A ladder of bounds on the lowest ¹Σ⁺, ³Σ⁺ and ³Π levels of BHeH⁶⁺ (line with spacings R and 3R/2, R = 1 bohr)

Two electrons move in the continuum around fixed nuclei: B, H and He lie on a line in that order, with spacings R and 3R/2, where R = 1. In atomic units Ĥ = h₁ + h₂ + 1/r₁₂, with h = −∇²/2 − 5/r_B − 1/r_H − 2/r_He. Energies omit the nuclear repulsion, 5/1 + 2/1.5 + 10/2.5 ≈ 10.333. The point group is C∞v, of whose rotations about the z axis only multiples of 45° are used to sort the states. In each of the sectors ¹Σ⁺ (totally symmetric), ³Σ⁺ and ³Π (transforming like x), the levels are E₀ ≤ E₁ ≤ …, with each multiplet counted once. Enclose E₀.

Bounds are rounded outwards (lower ones and ρ down, upper ones up). Percentage gaps come from the printed numbers.

The simplest bound unites the centres. With the hydrogen-like g_A = −∇²/2 − 8/r_A, h = (5/8)g_B + (1/8)g_H + (1/4)g_He, so dropping the repulsion and filling each g's shells gives at least −64 for singlets (1s²) and −40 for triplets (1s 2s). The states of h below −2.06 are counted by the eigenvalues above 1 of its Birman–Schwinger kernel. Expanding that in 1518 Sturmians, with a bound on the rest, shows that eigenvalue number 19 is at most 0.951, so there are only 18: 8×σ + 4×π + δ. Gaussian orbitals |i⟩ approximate those, and 7×σ + 3×π + δ more allow for correlation. Bounds on their residuals prove h ≥ Σ eᵢ|i⟩⟨i| − 2.06(1 − P), where P projects on all 33. These are the main ones used below, with their radius about the centre of charge, their mean inverse distance from each kind of centre (which shows where they sit) and their e:

orbital | √⟨r²⟩ | ⟨1/r_B⟩ | ⟨1/r_H⟩ | ⟨1/r_He⟩ | e
1σ | 0.817 | 5.00 | 1.01 | 0.40 | −14.310
2σ | 0.881 | 1.19 | 1.76 | 0.66 | −5.807
1π | 1.20 | 1.29 | 0.88 | 0.41 | −4.757
3σ | 1.73 | 0.59 | 0.79 | 1.88 | −4.611
4σ | 1.6 | 1.30 | 0.63 | 0.37 | −4.386
2π | 1.7 | 0.65 | 0.74 | 0.61 | −3.085
5σ | 1.7 | 0.77 | 0.96 | 0.66 | −2.934
3π | 2.4 | 0.62 | 0.53 | 0.32 | −2.446
4π | 2.4 | 0.51 | 0.52 | 0.61 | −2.165

¹Σ⁺ has 15·16/2 (σ⊗σ) + 7·8/2 (π⊗π) + 2·3/2 (δ⊗δ) = 151 configurations. ³Σ⁺ has 15·14/2 (σ⊗σ) + 7·6/2 (π⊗π) + 2·1/2 (δ⊗δ) = 127 configurations. ³Π has 15·7 (σ⊗π) + 7·2 (π⊗δ) = 119 configurations. Without repulsion a configuration has its bare energy, the sum of its e. A state with an electron outside P is only known to lie above −14.310 − 2.06 = −16.370, a ceiling on every bound from these orbitals. Bazley's projection restores part of the repulsion: by Cauchy–Schwarz, 1/r₁₂ is at least the operator that is (Q r₁₂ Q)⁻¹ on a set Q of configurations and 0 elsewhere, so that replacement lowers every level.

Alone in Q, a configuration is lifted by 1/⟨r₁₂⟩, which is less than its true ⟨1/r₁₂⟩, while the others stay at their bare energies. The lowest few are:

sector | configuration | bare | ⟨r₁₂⟩ | bare + 1/⟨r₁₂⟩ | ⟨1/r₁₂⟩
¹Σ⁺ | (1σ)² | −14.310 − 14.310 = −28.620 | 0.4381 | −26.34 | 3.12
¹Σ⁺ | 1σ 2σ | −14.310 − 5.807 = −20.117 | 1.147 | −19.25 | 1.19
¹Σ⁺ | 1σ 3σ | −14.310 − 4.611 = −18.921 | 2.244 | −18.48 | 0.598
¹Σ⁺ | 1σ 4σ | −14.310 − 4.386 = −18.696 | 1.142 | −17.82 | 1.24
³Σ⁺ | 1σ 2σ | −14.310 − 5.807 = −20.117 | 1.187 | −19.27 | 1.02
³Σ⁺ | 1σ 3σ | −14.310 − 4.611 = −18.921 | 2.255 | −18.48 | 0.553
³Σ⁺ | 1σ 4σ | −14.310 − 4.386 = −18.696 | 1.172 | −17.84 | 1.03
³Σ⁺ | 1σ 5σ | −14.310 − 2.934 = −17.244 | 1.727 | −16.66 | 0.740
³Π | 1σ 1π | −14.310 − 4.757 = −19.067 | 1.037 | −18.10 | 1.16
³Π | 1σ 2π | −14.310 − 3.085 = −17.395 | 1.945 | −16.88 | 0.627
³Π | 1σ 3π | −14.310 − 2.446 = −16.756 | 2.097 | −16.28 | 0.599
³Π | 1σ 4π | −14.310 − 2.165 = −16.475 | 2.560 | −16.08 | 0.496

With Q made of all configurations of the lowest orbitals (20 s in all), each sector's first two levels are bounded as follows:

orbitals | size of Q in ¹Σ⁺ | E₀ ≥ | E₁ ≥ | size of Q in ³Σ⁺ | E₀ ≥ | E₁ ≥ | size of Q in ³Π | E₀ ≥ | E₁ ≥
1 | 1 | −26.338 | −20.117 | 0 | −20.117 | −18.921 | 0 | −19.067 | −17.395
2 | 3 | −26.312 | −19.228 | 1 | −19.275 | −18.921 | 0 | −19.067 | −17.395
4 | 4 | −26.306 | −19.226 | 1 | −19.275 | −18.921 | 2 | −18.102 | −17.395
5 | 7 | −26.301 | −19.202 | 3 | −19.253 | −18.696 | 3 | −18.102 | −17.395
8 | 13 | −26.255 | −19.200 | 7 | −19.249 | −18.424 | 8 | −18.083 | −16.860
12 | 25 | −26.241 | −19.179 | 16 | −19.233 | −18.395 | 14 | −18.082 | −16.859
18 | 47 | −26.228 | −19.176 | 34 | −19.230 | −18.390 | 36 | −18.057 | −16.844
25 | 84 | −26.157 | −19.152 | 66 | −19.213 | −18.376 | 65 | −18.017 | −16.830
33 | 151 | −25.862 | −19.109 | 127 | −19.190 | −18.361 | 119 | −17.984 | −16.811

For a normalized ψ of K symmetrized correlated Gaussians, λ = ⟨Ĥ⟩ is an upper bound and r = (Ĥ − λ)ψ is the residual. If λ < ρ ≤ E₁, then (Ĥ − E₀)(Ĥ − ρ) ≥ 0, which gives Temple's E₀ ≥ λ − ‖r‖²/(ρ − λ). Even with half its kinetic energy, h is certified to stay above −30. So with T the electrons' kinetic energy and any s > 0, Ĥ + c ≥ (T + s)/2 for c = 60 + s/2. Dividing the product by Ĥ + c discounts the residual's short wavelengths, and gives the weighted bound E₀ ≥ λ − μ(ρ + c)/(ρ − λ) for a certified μ ≥ 2⟨r|(T + s)⁻¹|r⟩. Both norms are rounded up far enough to cover the rounding of λ.

¹Σ⁺ has ρ = −19.109, s = 20 and c = 70:

K | λ | ‖r‖² | μ | Temple's bound | weighted bound | seconds
2 | −25.119 | 299 | 1.10 | −74.9 | −34.434 | 0.07
4 | −25.513 | 207 | 0.296 | −57.9 | −27.866 | 0.1
8 | −25.633 | 97.8 | 0.0357 | −40.7 | −25.912 | 0.3
16 | −25.6478 | 46.2 | 0.00561 | −32.72 | −25.6915 | 0.6
32 | −25.64997 | 15.5 | 0.000448 | −28.02 | −25.65346 | 1.4
64 | −25.650150 | 5.70 | 2.83×10⁻⁵ | −26.522 | −25.650371 | 3.6
128 | −25.6501603 | 3.07 | 1.95×10⁻⁶ | −26.120 | −25.6501755 | 11

In the last row ρ − λ = 6.5411603, so the weighted bound subtracts 1.95×10⁻⁶·50.891/6.5411603 ≤ 0.0000152.

³Σ⁺ has ρ = −18.361, s = 20 and c = 70:

K | λ | ‖r‖² | μ | Temple's bound | weighted bound | seconds
4 | −18.907 | 131 | 0.258 | −258.9 | −43.308 | 0.1
8 | −19.056 | 102 | 0.172 | −165.9 | −31.836 | 0.3
16 | −19.151 | 53.3 | 0.0523 | −86.7 | −22.570 | 0.6
32 | −19.176 | 30.5 | 0.0101 | −56.6 | −19.816 | 1.3
64 | −19.1812 | 12.1 | 0.000937 | −34.0 | −19.2402 | 3.3
128 | −19.18169 | 4.89 | 8.25×10⁻⁵ | −25.15 | −19.18689 | 11
256 | −19.181718 | 2.55 | 1.25×10⁻⁵ | −22.29 | −19.182505 | 44

In the last row ρ − λ = 0.820718, so the weighted bound subtracts 1.25×10⁻⁵·51.639/0.820718 ≤ 0.000787.

³Π has ρ = −16.811, s = 20 and c = 70 (its Gaussians also reach ³Φ, which Bazley's bound puts above −16.370):

K | λ | ‖r‖² | μ | Temple's bound | weighted bound | seconds
4 | −17.826 | 127 | 0.231 | −143.0 | −29.932 | 0.3
8 | −17.940 | 70.1 | 0.0412 | −80.1 | −19.881 | 0.8
16 | −17.964 | 32.2 | 0.00947 | −45.9 | −18.401 | 1.6
32 | −17.9692 | 16.7 | 0.00148 | −32.4 | −18.0372 | 3.4
64 | −17.96991 | 7.96 | 0.000216 | −24.84 | −17.97983 | 8.3
128 | −17.96999 | 2.95 | 4.85×10⁻⁵ | −20.52 | −17.97222 | 24
256 | −17.970012 | 2.76 | 1.39×10⁻⁵ | −20.36 | −17.970650 | 83

In the last row ρ − λ = 1.159012, so the weighted bound subtracts 1.39×10⁻⁵·53.189/1.159012 ≤ 0.000638.

Here are the lower bounds together. In brackets is each one's gap to the best upper bound, relative to the ionization energy (the ion's ground energy, from a separate trial function, less this level's upper bound: −14.307 + 25.650 = 11.343 for ¹Σ⁺, −14.307 + 19.181 = 4.874 for ³Σ⁺, −14.307 + 17.970 = 3.663 for ³Π).

method | ¹Σ⁺ | ³Σ⁺ | ³Π
united centres | −64 (338%) | −40 (427%) | −40 (601%)
bare | −28.620 (26%) | −20.117 (19%) | −19.067 (30%)
Bazley, one configuration | −26.338 (6.1%) | −19.275 (1.9%) | −18.103 (3.6%)
Bazley, 33 orbitals | −25.862 (1.9%) | −19.190 (0.17%) | −17.984 (0.38%)
Temple | −26.120 (4.1%) | −22.29 (64%) | −20.36 (65%)
weighted | −25.6501755 (0.00013%) | −19.182505 (0.016%) | −17.970650 (0.017%)
E₀ ∈ | [−25.6501755, −25.6501603] | [−19.182505, −19.181718] | [−17.970650, −17.970012]

³Σ⁺ − ¹Σ⁺ is in [6.4676553, 6.4684575], and the first row whose bound on ³Σ⁺ proves that order is "bare". ³Π − ¹Σ⁺ is in [7.6795103, 7.6801635], and the first row whose bound on ³Π proves that order is "bare". Adding at least 10.333 for the centres puts ¹Σ⁺ above −15.318, at least 6.654 above separated ground-state B³⁺ + He²⁺ + H⁺ (at most −(5 − 5/16)² ≤ −21.972, by a screened 1s² trial function). Adding at least 10.333 for the centres puts ³Σ⁺ above −8.850, at least 5.650 above separated ground-state B⁴⁺ + He⁺ + H⁺ (−25/2 − 2 = −14.5). The lowest triplet is ³Σ⁺, as the same methods give ³Π ≥ −17.970650, ³Δ ≥ −16.378 and at least −16.370 in every other sector. The last trial functions have these means, which are not bounds (Σ runs over the electrons, and equivalent centres are averaged):

state | kinetic energy | r₁₂ | 1/r₁₂ | Σ1/r_B | Σ1/r_H | Σ1/r_He
¹Σ⁺ | 21.979 | 0.484 | 2.808 | 9.359 | 2.032 | 0.805
³Σ⁺ | 14.831 | 1.47 | 0.836 | 5.931 | 2.581 | 1.306
³Π | 14.897 | 1.19 | 1.020 | 6.075 | 1.864 | 0.825